From DQG towards DQG+T1+T2, one inequality at a time: bromoketene (BrCHCO) with C1–O at 2 Å, (6e, 6o)

The model geometry is planar Cs, with these bond lengths in Å: C1–O 1.16; C1–C2 1.32; C2–Br 1.88; C2–H 1.08. Angles: O–C1–C2 180°, Br–C2–C1 120°, H–C2–C1 122°. From there C1–O is set to 2 Å, the pieces moving rigidly. H is the Coulomb Hamiltonian of 6 electrons in the 6 natural orbitals of a ¹A′ CASSCF/def2-SVP solution, with 25 inner orbitals (19 a′, 6 a″) kept full. This finite model is defined by its integrals in double precision, and its lower bounds say nothing about the continuum.

Orbitals (Cs labels; main atomic weights):
1 (a″): π(C1–C2); C2 2p 50%, C1 2p 49%
2 (a′): σ(C1–O); O 2p 48%, C1 2p 28%
3 (a′): in-plane π(C1–O); O 2p 65%, C1 2p 33%
4 (a′): in-plane π*(C1–O); C1 2p 59%, O 2p 35%
5 (a′): σ*(C1–O); O 2p 51%, C1 2s 23%
6 (a″): π*(C1–C2); C1 2p 51%, C2 2p 47%

The determinant Φ with occupations |222000⟩ lies at −2722.7076 hartree. E is H's lowest singlet eigenvalue, in millihartree (mEh) from there, and −E will be called the correlation energy. Starting from the DQG lower bound, how much does each short violated inequality of type T1 or T2 buy?

Energy bounds are rounded outwards (lower ones down, upper ones up). The gaps and percentages that follow come from the printed numbers.

⟨H⟩ is linear in the one- and two-electron density matrices (the moments), so its minimum under conditions that every state obeys is a lower bound, here certified in interval arithmetic. The minimizing moments are called the optimum. With annihilators a, occupations n = a†a and their total N, ⟨B†B⟩ ≥ 0 for any linear combination B of monomials aa (D), a†a† (Q) or a†a (G). For aaa (T1) or a†aa (T2), the three-electron terms cancel in ⟨B†B + BB†⟩ ≥ 0. The moments are spin-invariant, and obey the sum rules ⟨X(N − 6)⟩ = ⟨XS_z⟩ = 0 for X = 1 or a†a.

Full CI (95 ¹A′ functions) gives a state Ψ with the leading weights |222000⟩ 0.639, |220200⟩ 0.120, |211110⟩ 0.084, |202020⟩ 0.044, |200220⟩ 0.030, |022002⟩ 0.029 and occupations 1.890, 1.721, 1.556, 0.440, 0.283, 0.110. Ψ proves E ≤ −262.69 and is numerically exact, so a lower bound's gap to that is its own slack. DQG gives E ≥ −281.67, a gap of 7.2% of the correlation energy, and DQG+T1+T2 gives E ≥ −265.02 (0.89%, in 0.6 s). Each step below finds a few monomials that expose a violation in the last optimum, imposes the condition on all their combinations (a small block of its matrix), and minimizes again. Progress is given as a share of the way from DQG to DQG+T1+T2. Moments are uncertified, and those of the DQG optimum include the occupations 1.862, 1.736, 1.589, 0.395, 0.291, 0.127.

Step 1. The optimum violates T1 on orbitals 2 [σ(C1–O)], 3 [in-plane π(C1–O)], 4 [in-plane π*(C1–O)] and 5 [σ*(C1–O)]. Take B₁ = a₅↓a₃↑a₂↑ and B₂ = a₄↑a₃↓a₃↑ (braces are anticommutators).
rounded mean of | Ψ | DQG
{B₁†, B₁} = n₂↑n₃↑n₅↓ + (1−n₂↑)(1−n₃↑)(1−n₅↓) = 1 − n₂↑ − n₃↑ − n₅↓ + n₂↑n₃↑ + n₂↑n₅↓ + n₃↑n₅↓ | 0.006 | −0.003
{B₂†, B₂} = n₃↑n₃↓n₄↑ + (1−n₃↑)(1−n₃↓)(1−n₄↑) | 0.005 | −0.004
{B₁†, B₂} = −[n₃↑ + (1−n₃↑)]a†₂↑a†₅↓a₄↑a₃↓ = −a†₂↑a†₅↓a₄↑a₃↓ | −0.001 | −0.015
The last column's −0.004 for B₂ is already impossible, and the cross term makes it worse. For B = B₁ + B₂, ⟨B†B + BB†⟩ = −0.003 − 0.004 − 2×0.015 = −0.037, against 0.009 in Ψ. Then E ≥ −280.37, up by 1.30, and 7.8% of the way.

Step 2. The optimum violates T2 on orbitals 1 [π(C1–C2)], 2 [σ(C1–O)], 5 [σ*(C1–O)] and 6 [π*(C1–C2)]. Take B₁ = a†₆↓a₅↓a₅↑ and B₂ = a†₁↑a₅↑a₂↑.
rounded mean of | Ψ | after step 1
{B₁†, B₁} = n₅↑n₅↓(1−n₆↓) + (1−n₅↑)(1−n₅↓)n₆↓ = n₆↓ + n₅↑n₅↓ − n₅↑n₆↓ − n₅↓n₆↓ | 0.122 | 0.118
{B₂†, B₂} = (1−n₁↑)n₂↑n₅↑ + n₁↑(1−n₂↑)(1−n₅↑) | 0.031 | −0.004
{B₁†, B₂} = −[n₅↑ + (1−n₅↑)]a†₁↑a†₅↓a₆↓a₂↑ = −a†₁↑a†₅↓a₆↓a₂↑ | 0.037 | 0.043
The last column's −0.004 for B₂ is already impossible, and the cross term makes it worse. For B = B₁ − 2B₂, ⟨B†B + BB†⟩ = 0.118 − 4×0.004 − 4×0.043 = −0.070, against 0.098 in Ψ. Then E ≥ −279.99, up by 0.38, and 10% of the way.

Step 3. The optimum violates T2 on orbitals 1 [π(C1–C2)], 2 [σ(C1–O)], 5 [σ*(C1–O)] and 6 [π*(C1–C2)]. Take B₁ = a†₆↓a₅↑a₁↓ and B₂ = a†₆↓a₆↑a₂↓.
rounded mean of | Ψ | after step 2
{B₁†, B₁} = n₁↓n₅↑(1−n₆↓) + (1−n₁↓)(1−n₅↑)n₆↓ = n₆↓ + n₁↓n₅↑ − n₁↓n₆↓ − n₅↑n₆↓ | 0.166 | 0.159
{B₂†, B₂} = n₂↓n₆↑(1−n₆↓) + (1−n₂↓)(1−n₆↑)n₆↓ | 0.014 | −0.003
{B₁†, B₂} = [(1−n₆↓) + n₆↓]a†₁↓a†₅↑a₆↑a₂↓ = a†₁↓a†₅↑a₆↑a₂↓ | −0.037 | −0.041
The last column's −0.003 for B₂ is already impossible, and the cross term makes it worse. For B = B₁ + 3B₂, ⟨B†B + BB†⟩ = 0.159 − 9×0.003 − 6×0.041 = −0.114, against 0.070 in Ψ. Then E ≥ −279.19, up by 0.80, and 15% of the way.

Step 4. The optimum violates T1 on orbitals 2 [σ(C1–O)], 3 [in-plane π(C1–O)] and 4 [in-plane π*(C1–O)]. Take B₁ = a₄↑a₃↑a₂↓ and B₂ = a₄↓a₃↑a₂↑.
rounded mean of | Ψ | after step 3
{B₁†, B₁} = n₂↓n₃↑n₄↑ + (1−n₂↓)(1−n₃↑)(1−n₄↑) = 1 − n₂↓ − n₃↑ − n₄↑ + n₂↓n₃↑ + n₂↓n₄↑ + n₃↑n₄↑ | 0.045 | 0.033
{B₂†, B₂} = n₂↑n₃↑n₄↓ + (1−n₂↑)(1−n₃↑)(1−n₄↓) | 0.004 | −0.002
{B₁†, B₂} = [n₃↑ + (1−n₃↑)]a†₂↓a†₄↑a₄↓a₂↑ = a†₂↓a†₄↑a₄↓a₂↑ | 0.002 | 0.022
The last column's −0.002 for B₂ is already impossible, and the cross term makes it worse. For B = B₁ − 2B₂, ⟨B†B + BB†⟩ = 0.033 − 4×0.002 − 4×0.022 = −0.063, against 0.053 in Ψ. Then E ≥ −278.94, up by 0.25, and 16% of the way.

Step 5. The optimum violates T1 on orbitals 2 [σ(C1–O)], 3 [in-plane π(C1–O)] and 5 [σ*(C1–O)]. Take B₁ = a₃↓a₃↑a₂↑ and B₂ = a₅↓a₅↑a₂↑.
rounded mean of | Ψ | after step 4
{B₁†, B₁} = n₂↑n₃↑n₃↓ + (1−n₂↑)(1−n₃↑)(1−n₃↓) = 1 − n₂↑ − n₃↑ − n₃↓ + n₂↑n₃↑ + n₂↑n₃↓ + n₃↑n₃↓ | 0.710 | 0.725
{B₂†, B₂} = n₂↑n₅↑n₅↓ + (1−n₂↑)(1−n₅↑)(1−n₅↓) | 0.005 | 0.000
{B₁†, B₂} = [n₂↑ + (1−n₂↑)]a†₃↑a†₃↓a₅↓a₅↑ = a†₃↑a†₃↓a₅↓a₅↑ | −0.056 | −0.087
In the last column B₂ has a mean square of about zero, which by Cauchy–Schwarz leaves no room for such a cross term. For B = B₁ + 6B₂, ⟨B†B + BB†⟩ = 0.725 + 36×0.000 − 12×0.087 = −0.319, against 0.218 in Ψ. Then E ≥ −278.69, up by 0.25, and 18% of the way.

Step 6. The optimum violates T2 on orbitals 1 [π(C1–C2)], 3 [in-plane π(C1–O)], 4 [in-plane π*(C1–O)] and 6 [π*(C1–C2)]. Take B₁ = a†₄↓a₆↑a₁↑ and B₂ = a†₃↓a₆↑a₁↑.
rounded mean of | Ψ | after step 5
{B₁†, B₁} = n₁↑(1−n₄↓)n₆↑ + (1−n₁↑)n₄↓(1−n₆↑) = n₄↓ − n₁↑n₄↓ + n₁↑n₆↑ − n₄↓n₆↑ | 0.004 | 0.004
{B₂†, B₂} = n₁↑(1−n₃↓)n₆↑ + (1−n₁↑)n₃↓(1−n₆↑) | 0.004 | 0.002
{B₁†, B₂} = −[n₁↑n₆↑ − (1−n₁↑)(1−n₆↑)]a†₃↓a₄↓ = (1 − n₁↑ − n₆↑)a†₃↓a₄↓ | 0.000 | 0.013
In the last column the cross term's size exceeds the Cauchy–Schwarz limit √(0.004×0.002) = 0.003. For B = B₁ − B₂, ⟨B†B + BB†⟩ = 0.004 + 0.002 − 2×0.013 = −0.020, against 0.008 in Ψ. Then E ≥ −278.29, up by 0.40, and 20% of the way.

Step 7. The optimum violates T1 on orbitals 3 [in-plane π(C1–O)], 4 [in-plane π*(C1–O)] and 5 [σ*(C1–O)]. For B = a₅↑a₄↑a₃↓, {B†, B} = n₃↓n₄↑n₅↑ + (1−n₃↓)(1−n₄↑)(1−n₅↑) = 1 − n₃↓ − n₄↑ − n₅↑ + n₃↓n₄↑ + n₃↓n₅↑ + n₄↑n₅↑ has the mean 0.004 in Ψ, but −0.008 in that optimum. Then E ≥ −278.13, up by 0.16, and 21% of the way.

Step 8. The optimum violates T2 on orbitals 2 [σ(C1–O)], 5 [σ*(C1–O)] and 6 [π*(C1–C2)]. Take B₁ = a†₆↓a₆↑a₂↑ and B₂ = a†₆↓a₆↑a₅↑.
rounded mean of | Ψ | after step 7
{B₁†, B₁} = n₂↑n₆↑(1−n₆↓) + (1−n₂↑)(1−n₆↑)n₆↓ = n₆↓ + n₂↑n₆↑ − n₂↑n₆↓ − n₆↑n₆↓ | 0.009 | 0.002
{B₂†, B₂} = n₅↑n₆↑(1−n₆↓) + (1−n₅↑)(1−n₆↑)n₆↓ | 0.006 | −0.002
{B₁†, B₂} = [n₆↑(1−n₆↓) − (1−n₆↑)n₆↓]a†₂↑a₅↑ = (n₆↑ − n₆↓)a†₂↑a₅↑ | 0.000 | 0.009
The last column's −0.002 for B₂ is already impossible, and the cross term makes it worse. For B = B₁ − B₂, ⟨B†B + BB†⟩ = 0.002 − 0.002 − 2×0.009 = −0.018, against 0.015 in Ψ. Then E ≥ −278.01, up by 0.12, and 22% of the way.

Some later steps, taken in the same way:
step | type | the block's lowest eigenvalue | E ≥ | of the way | gap over −E
10 | T1 | −0.0074 | −277.57 | 25% | 5.7%
15 | T1 | −0.0076 | −276.74 | 30% | 5.3%
20 | T1 | −0.0075 | −276.29 | 32% | 5.2%
30 | T1 | −0.0045 | −274.75 | 42% | 4.6%
40 | T1 | −0.0029 | −273.60 | 48% | 4.2%

At step 10, withdrawing the block of step 1, 2, 3, 4, 5, 6, 7 or 8 would cost 0.48, under 0.01, 0.53, 0.39, 0.86, 0.62, under 0.01 or 0.20 mEh. After step 40, the whole matrices still have an eigenvalue of −0.016 in T1 and −0.022 in T2.